Four spinless fermions in a tilted lattice of three wells, in one dimension

Four spinless fermions (ħ = m = 1) move in the continuum between hard walls at x = ±6, in the potential v(x) = −0.5 cos(πx/2) + 0.1x. They have the Rydberg-dressed repulsion w(r) = 0.5/[1 + r⁶]. E is the lowest level, and E′ the second level.

Bounds, including those on one-particle levels, are rounded outwards (lower ones down, upper ones up). Gaps come from the printed numbers.

The lowest one-particle levels are:
orbital | free wavenumber | energy to first order in v | certified at least
1 | (1/12)π | 0.0343 + 0 | −0.3973
2 | (1/6)π | 0.1371 + 0 | −0.0455
3 | (1/4)π | 0.3084 − 0.2500 | 0.3659
4 | (1/3)π | 0.5483 + 0 | 0.5083
5 | (5/12)π | 0.8567 + 0 | 0.8886
6 | (1/2)π | 1.2337 + 0 | 1.2844
7 | (7/12)π | 1.6792 + 0 | 1.7021
Dropping w gives E ≥ −0.3973 − 0.0455 + 0.3659 + 0.5083 = 0.4314.

A preliminary trial state gives E ≤ 0.56. Bazley's inequality w ≥ P[P(w + c)⁻¹P]⁻¹P − c holds for any projection P and shift c > 0. If P keeps the orbital products with energy under the cutoff 0.56 + 6c, all others stay at or above 0.56, and a finite matrix gives the bound. Projected singly, the pairs in the orbitals (1,2,3,4), even or odd under exchange, would trade means for harmonic means:
pair | number | ⟨w⟩ | 1/⟨1/(w + 0.05)⟩ − 0.05
(1,2) odd | 1 | 0.0166 − 0.0109 ≈ 0.0057 | 0.0019
(1,3) odd | 1 | 0.0073 − 0.0038 ≈ 0.0035 | 0.0008
(1,4) odd | 1 | 0.145 − 0.074 ≈ 0.071 | 0.020
(2,3) odd | 1 | 0.019 − 0.011 ≈ 0.008 | 0.002
(2,4) odd | 1 | 0.079 − 0.046 ≈ 0.033 | 0.009
(3,4) odd | 1 | 0.0373 − 0.0326 ≈ 0.0047 | 0.0013
First order is about 0.4314 + 0.0057 + 0.0035 + 0.071 + 0.008 + 0.033 + 0.0047 ≈ 0.557. The cutoff 0.86 keeps two states and gives 0.472. The best trial state's main configurations in the first eight orbitals have these uncertified weights.
orbitals | energy | in that matrix's lowest state | in the best trial state
(1,2,3,4) | −0.3973 − 0.0455 + 0.3659 + 0.5083 = 0.4314 | 0.9997 | 0.9946
(1,2,3,5) | −0.3973 − 0.0455 + 0.3659 + 0.8886 = 0.8117 | 0.0003 | 0.0018
(1,2,4,5) | −0.3973 − 0.0455 + 0.5083 + 0.8886 = 0.9541 | left out | 0.0006
(1,3,4,5) | −0.3973 + 0.3659 + 0.5083 + 0.8886 = 1.3655 | left out | 0.0004
(2,3,4,5) | −0.0455 + 0.3659 + 0.5083 + 0.8886 = 1.7173 | left out | 0.0003
(2,3,4,7) | −0.0455 + 0.3659 + 0.5083 + 1.7021 = 2.5308 | left out | 0.0003
(2,3,4,6) | −0.0455 + 0.3659 + 0.5083 + 1.2844 = 2.1131 | left out | 0.0003
all others | – | under 0.0005 | 0.0017

Rayleigh–Ritz gives upper bounds, and gaps are relative to w's effect, 0.118.
c | cutoff | states | lower | upper | gap | time
0.05 | 0.86 | 2 | 0.472 | 0.557 | 72% | 60 ms
0.15 | 1.46 | 6 | 0.499 | 0.556 | 48% | 70 ms
0.3 | 2.36 | 18 | 0.518 | 0.555 | 31% | 80 ms
0.5 | 3.56 | 48 | 0.533 | 0.552 | 16% | 90 ms
1 | 6.56 | 207 | 0.5454 | 0.5496 | 3.6% | 0.15 s
2 | 12.56 | 960 | 0.54871 | 0.54902 | 0.26% | 0.89 s
At the fixed cutoff 6.56, c = 0.05 gives 0.5217, c = 0.5 gives 0.5423, c = 1 gives 0.5454 and c = 1.1 gives only the omitted states' 6.56 − 6 × 1.1 = −0.04. Altogether 0.54871 ≤ E ≤ 0.54902.

The same method encloses the other states.
state | bound without w | main orbitals and weight | lower | upper | minus E
second level | 0.8117 | (1,2,3,5), 98% | 0.93969 | 0.94003 | [0.39067, 0.39132]
third level | 0.9541 | (1,2,4,5), 96% | 1.18000 | 1.18057 | [0.63098, 0.63186]

Other repulsions give:
w | E | E′ − E
0.05/[1 + r⁶] | [0.44396, 0.44399] | [0.38153, 0.38159]
0.125/[1 + r⁶] | [0.46231, 0.46240] | [0.38324, 0.38343]
0.25/[1 + r⁶] | [0.49197, 0.49228] | [0.38573, 0.38636]
0.75/[1 + r⁶] | [0.6005, 0.6024] | [0.3935, 0.3975]